Quantum bond vibrations in a C₂₀H₁₄ skeleton with one five-membered ring, one six-membered ring, one seven-membered ring and one eight-membered ring

In a Su–Schrieffer–Heeger model without Coulomb terms, 20 π electrons in all, each of spin ½, move on 20 carbon atoms, bonded along 1–2–3–4–5–6–7–8–9–10–1, 3–9, 5–16–15–14–13–12–11–6, 13–20–19–18–17–14. The one-electron matrix h has −t on each of the 23 bonds, and each t is the coordinate of its own untruncated oscillator, with the potential (t − 1)²/κ and the quantum ω. In units of an unstrained bond's hopping, κ = 1 and ω = 0.05. Enclose the ground energy E, counted from the free oscillators' zero-point energy.

Bounds are rounded outwards (lower ones down, upper ones up), and both terms of a bond's energy are rounded so as to lower it. The tables' gaps come from the printed numbers.

At t = 1, det(x + h) = (x − 1)(x + 1)(x¹⁸ − 22x¹⁶ + 199x¹⁴ − 2x¹³ − 958x¹² + 28x¹¹ + 2654x¹⁰ − 146x⁹ − 4264x⁸ + 354x⁷ + 3787x⁶ − 402x⁵ − 1644x⁴ + 186x³ + 272x² − 26x − 9). The occupied Hückel levels are −2.408, −2.246, −1.937, −1.613, −1.368, −1.305, −1.000, −0.870, −0.532, −0.279, which before rounding give −27.118. A Lewis structure that doubles 1–10, 2–3, 4–5, 6–7, 8–9, 11–12, 13–20, 14–17, 15–16, 18–19, at t = 2, gives E ≤ −10·3 = −30.

At any geometry the electrons' energy is at least −tr|X|, with X = h − μ, and tr|X| ≤ tr(A + XA⁻¹X)/2 for every matrix A > 0. That is quadratic in the t's, so H lies above a set of softened harmonic oscillators. For μ = 0 and a diagonal A, each atom adds −A/2. A bond gains −ct², with c the mean of 1/A on its two atoms, and its ground energy is −c/(1 − κc) + (ω/2)(√(1 − κc) − 1).
A = 2.5, as in McClelland's bound, gives E ≥ −20·1.25 − 23(0.6667 + 0.0057) = −40.4652. Better, take A = 2.4 on the 14 atoms with two bonds and 2.8 on the six atoms with three bonds:
eight bonds of type 2–2: c = 5/12, 1 − κc = 7/12, energy −0.7143 − 0.006
twelve bonds of type 2–3: c = 65/168, 1 − κc = 103/168, energy −0.6311 − 0.0055
three bonds of type 3–3: c = 5/14, 1 − κc = 9/14, energy −0.5556 − 0.005
So E ≥ −(14·2.4 + 6·2.8)/2 − 8·0.7203 − 12·0.6366 − 3·0.5606 = −40.2834.

From above, relaxing the bonds to t = 1 + κp, with p the bond order, moves the levels to −3.76, −3.54, −3.03, −2.61, −2.24, −2.12, −1.59, −1.46, −0.95, −0.67, at an elastic cost of 8.470. From the unrounded levels, that determinant gives E ≤ −35.493, and mixing in states with one phonon and one electron–hole pair gives E ≤ −35.543 (60 ms). The unrounded levels' HOMO–LUMO gap goes from 0.434 to 1.128. The tables give upper minus lower bound relative to the upper bound's gain over Hückel, here 8.425. The choice A = |X|, with μ at the Fermi level, makes the inequality exact at one geometry. At the relaxed one its diagonal is 2.16, 2.04, 2.40, 2.03, 2.38, 2.34, 2.11, 2.07, 2.39, 2.05, 2.13, 2.09, 2.43, 2.42, 2.11, 2.12, 2.16, 2.20, 2.20, 2.16. The first two rows are worked above, and each later bound is a separate certificate with a full matrix A.
A | E ≥ | gap
a number | −40.4652 | 58%
by number of bonds | −40.2834 | 56%
|X| with every t ≈ 1.59 | no bound: the oscillators are unstable | undefined
|X| at the relaxed geometry | −35.731 | 2.2%
optimized (0.2 s) | −35.726 | 2.2%

At the relaxed geometry the comparison potential touches the true one and is convex, so for classical nuclei that geometry is the global minimum (to 10⁻⁶ in energy). The optimized A leaves frequencies of 0.34 to 0.80 times ω. Against the determinant it loses 0.233, 1.8% of that in the potential's minimum and 98.2% in zero-point energy, while the phonon admixture gains 0.050. Uncertified:
bonds | Hückel p | relaxed t | mean t in the lower bound
1–2 | 0.64 | 1.63 | 1.63
1–10 | 0.67 | 1.68 | 1.66
2–3, 6–7 | 0.60 | 1.63 | 1.61
3–4 | 0.56 | 1.57 | 1.57
3–9 | 0.42 | 1.36 | 1.37
4–5 | 0.65 | 1.68 | 1.66
5–6 | 0.50 | 1.53 | 1.51
5–16 | 0.43 | 1.33 | 1.35
6–11 | 0.45 | 1.36 | 1.38
7–8 | 0.67 | 1.65 | 1.66
8–9 | 0.58 | 1.61 | 1.59
9–10 | 0.58 | 1.58 | 1.58
11–12 | 0.80 | 1.88 | 1.86
12–13 | 0.42 | 1.33 | 1.34
13–14 | 0.54 | 1.58 | 1.57
13–20 | 0.62 | 1.65 | 1.64
14–15 | 0.42 | 1.32 | 1.34
14–17 | 0.63 | 1.65 | 1.64
15–16 | 0.82 | 1.89 | 1.87
17–18, 18–19, 19–20 | 0.66 | 1.66 | 1.66

one change | range of relaxed t | E ≥, relaxed A | E ≥, optimized A | E ≤ | gap
ω = 0.03 | as above | −35.636 | −35.634 | −35.523 | 1.3%
ω = 0.3 | as above | −36.917 | −36.792 | −35.754 | 12%
ω = 0.5 | as above | −37.866 | −37.571 | −35.892 | 19%
ω = 1 | as above | −40.238 | −39.353 | −36.167 | 35%
κ = 0.1 | 1.04 to 1.08 | −27.979 | −27.979 | −27.953 | 3.1%
κ = 0.2 | 1.08 to 1.17 | −28.839 | −28.839 | −28.791 | 2.9%
κ = 0.3 | 1.12 to 1.25 | −29.699 | −29.698 | −29.629 | 2.7%
κ = 1.2 | 1.37 to 2.08 | unstable | −37.457 | −37.245 | 2.1%
κ = 1.5 | 1.44 to 2.36 | unstable | −40.076 | −39.810 | 2.1%